Handy–Bessis bounds for the potential 0.05x⁶ − x⁴ + 4x² on −2 < x < 2

A particle is held in −2 < x < 2 by hard walls, where ψ = 0. It has H = p² + V, with V = 0.05x⁶ − x⁴ + 4x² and ħ = 2m = 1. V has a local minimum of 0 at x = 0; local maxima of 4.53 at x ≈ ±1.57. Bound the lowest level, E₀.

Bounds, including derived ones, are rounded outwards (lower ones down, upper ones up). Widths come from the printed numbers.

The lowest state has no node, so μₜ = ∫xᵗψ dx are the moments of a positive measure. For a test function h, (H − E)h = R with
  R = −h″ + (0.05x⁶ − x⁴ + 4x² − E)h.
At E = E₀, ∫Rψ dx = −σh(−2) − σh(2), where σ = |ψ′| at x = 2. Taking h = xᵗ for even t gives
  0.05μₜ₊₆ − μₜ₊₄ + 4μₜ₊₂ − Eμₜ − t(t − 1)μₜ₋₂ + 2σ·2ᵗ = 0
With μ₀ = 1, in terms of E, μ₂, μ₄ and μ₆,
  σ = 0.5E − 2μ₂ + 0.5μ₄ − 0.025μ₆
  μ₈ = 40 − 80E + 320μ₂ + 20Eμ₂ − 160μ₄ + 24μ₆
  μ₁₀ = 800 − 1920E + 7920μ₂ + 400Eμ₂ − 3520μ₄ + 20Eμ₄ + 416μ₆
  μ₁₂ = 12800 − 33280E + 137920μ₂ + 6400Eμ₂ − 58280μ₄ + 400Eμ₄ + 6464μ₆ + 20Eμ₆
  μ₁₄ = 192000 − 516320E − 1600E² + 2145280μ₂ + 102400Eμ₂ + 400E²μ₂ − 889120μ₄ + 3200Eμ₄ + 97376μ₆ + 880Eμ₆

Their Hankel matrix must be positive, also when weighted by 4 − x². For instance,
  μ₄μ₈ − μ₆² = 40μ₄ − 80Eμ₄ + 320μ₂μ₄ + 20Eμ₂μ₄ − 160μ₄² + 24μ₄μ₆ − μ₆² ≥ 0
Where that fails, some h has R > 0 and is not negative at a wall, which the integral above forbids at E₀. At E = 1.4,
  h = −x⁶ + 7x⁴ − 18x² + 25
  h″ = −30x⁴ + 84x² − 36
  R = −0.05x¹² + 1.35x¹⁰ − 11.9x⁸ + 48.65x⁶ − 76.8x⁴ + 41.2x² + 1
R is positive for −2 < x < 2, with minimum 1.0 at x = 0. As h > 0 too, the local energy E + R/h exceeds E, and E₀ > 1.4 (Barta).
At E = 1.75,
  h = −x¹⁰ + 13x⁸ − 73x⁶ + 232x⁴ − 468x² + 530
  h″ = −90x⁸ + 728x⁶ − 2190x⁴ + 2784x² − 936
  R = −0.05x¹⁶ + 1.65x¹⁴ − 20.65x¹² + 138.35x¹⁰ − 480.15x⁸ + 822.25x⁶ − 618x⁴ + 155x² + 8.5
R is positive for −2 < x < 2, with minimum 1.4 at x ≈ ±0.875. Also h > 0, so E₀ > 1.75.
At E = 3,
  h = x⁶ − 20x⁴ + 90x² − 100
  h″ = 30x⁴ − 240x² + 180
  R = 0.05x¹² − 2x¹⁰ + 28.5x⁸ − 178x⁶ + 490x⁴ − 430x² + 120
R is positive for −2 < x < 2, with minimum 3.4 at x ≈ ±0.790. Here h(2) = 4, and h changes sign at x ≈ ±1.30. Kept only where h < 0, so that hR < 0, the test function is a trial state of energy below E, so E₀ < 3.
At E = 1.87,
  h = x¹⁰ − 16x⁸ + 100x⁶ − 334x⁴ + 696x² − 763
  h″ = 90x⁸ − 896x⁶ + 3000x⁴ − 4008x² + 1392
  R = 0.05x¹⁶ − 1.8x¹⁴ + 25x¹² − 182.57x¹⁰ + 708.72x⁸ − 1361.15x⁶ + 1171.58x⁴ − 345.52x² + 34.81
R is positive for −2 < x < 2, with minimum 2.6 at x ≈ ±0.469. Here h(2) = 5, and h changes sign at x ≈ ±1.93, so E₀ < 1.87.
The table has the best bounds found as more moments are used, each with an exactly checked h. Diagonalization guides the search for E. The interval's width is relative to the first excitation energy, E₁ − E₀ ≈ 3.33.

moments up to | largest parity block | E₀ | width | seconds
x⁶ | 2 | ≥ −0.1 | — | 0.03
x⁸ | 3 | ≥ 0.4 | — | 0.04
x¹⁰ | 3 | [0.5, 3.3] | 0.84 | 0.05
x¹² | 4 | [1.48, 2.6] | 0.34 | 0.05
x¹⁴ | 4 | [1.64, 1.93] | 0.087 | 0.05
x¹⁶ | 5 | [1.768, 1.848] | 0.024 | 0.05
x²⁰ | 6 | [1.7995, 1.8034] | 0.0012 | 0.06
x²⁴ | 7 | [1.80119, 1.80133] | 4.2×10⁻⁵ | 0.08
x²⁸ | 8 | [1.8012528, 1.8012561] | 9.9×10⁻⁷ | 0.1
x³² | 9 | [1.80125427, 1.80125434] | 2.1×10⁻⁸ | 0.1

With moments up to x¹⁴: without the matrix weighted by 4 − x², only E₀ ≥ −7.3 is found.

Let E* be the lowest level for odd states. With test functions x h, and now μₜ = ∫xᵗ x ψ dx and σ = x |ψ′| at x = 2,
  R = −h″ − 2x⁻¹h′ + (0.05x⁶ − x⁴ + 4x² − E)h
  0.05μₜ₊₆ − μₜ₊₄ + 4μₜ₊₂ − Eμₜ − t(t + 1)μₜ₋₂ + 2σ·2ᵗ = 0
  σ = 0.5E − 2μ₂ + 0.5μ₄ − 0.025μ₆
  μ₈ = 120 − 80E + 320μ₂ + 20Eμ₂ − 160μ₄ + 24μ₆
  μ₁₀ = 2400 − 1920E + 8080μ₂ + 400Eμ₂ − 3520μ₄ + 20Eμ₄ + 416μ₆
At E = 5,
  h = −x¹⁰ + 15x⁸ − 95x⁶ + 334x⁴ − 740x² + 882
  h′ = −10x⁹ + 120x⁷ − 570x⁵ + 1336x³ − 1480x
  h″ = −90x⁸ + 840x⁶ − 2850x⁴ + 4008x² − 1480
  R = −0.05x¹⁶ + 1.75x¹⁴ − 23.75x¹² + 176.7x¹⁰ − 716x⁸ + 1515.1x⁶ − 1522x⁴ + 548x² + 30
R is positive for −2 < x < 2, with minimum 4.1 at x ≈ ±1.09. Also h > 0, so E* > 5.
At E = 5.24,
  h = x¹⁰ − 17x⁸ + 120x⁶ − 466x⁴ + 1120x² − 1375
  h′ = 10x⁹ − 136x⁷ + 720x⁵ − 1864x³ + 2240x
  h″ = 90x⁸ − 952x⁶ + 3600x⁴ − 5592x² + 2240
  R = 0.05x¹⁶ − 1.85x¹⁴ + 27x¹² − 216.54x¹⁰ + 981.08x⁸ − 2457.55x⁶ + 3256.84x⁴ − 2048.8x² + 485
R is positive for −2 < x < 2, with minimum 5.9 at x ≈ ±0.828. Here h(2) = 1, and h changes sign just inside the walls, so E* < 5.24.
Moments up to x³² put E* in [5.12886913, 5.12886926], and E* − E₀ in [3.32761479, 3.32761499].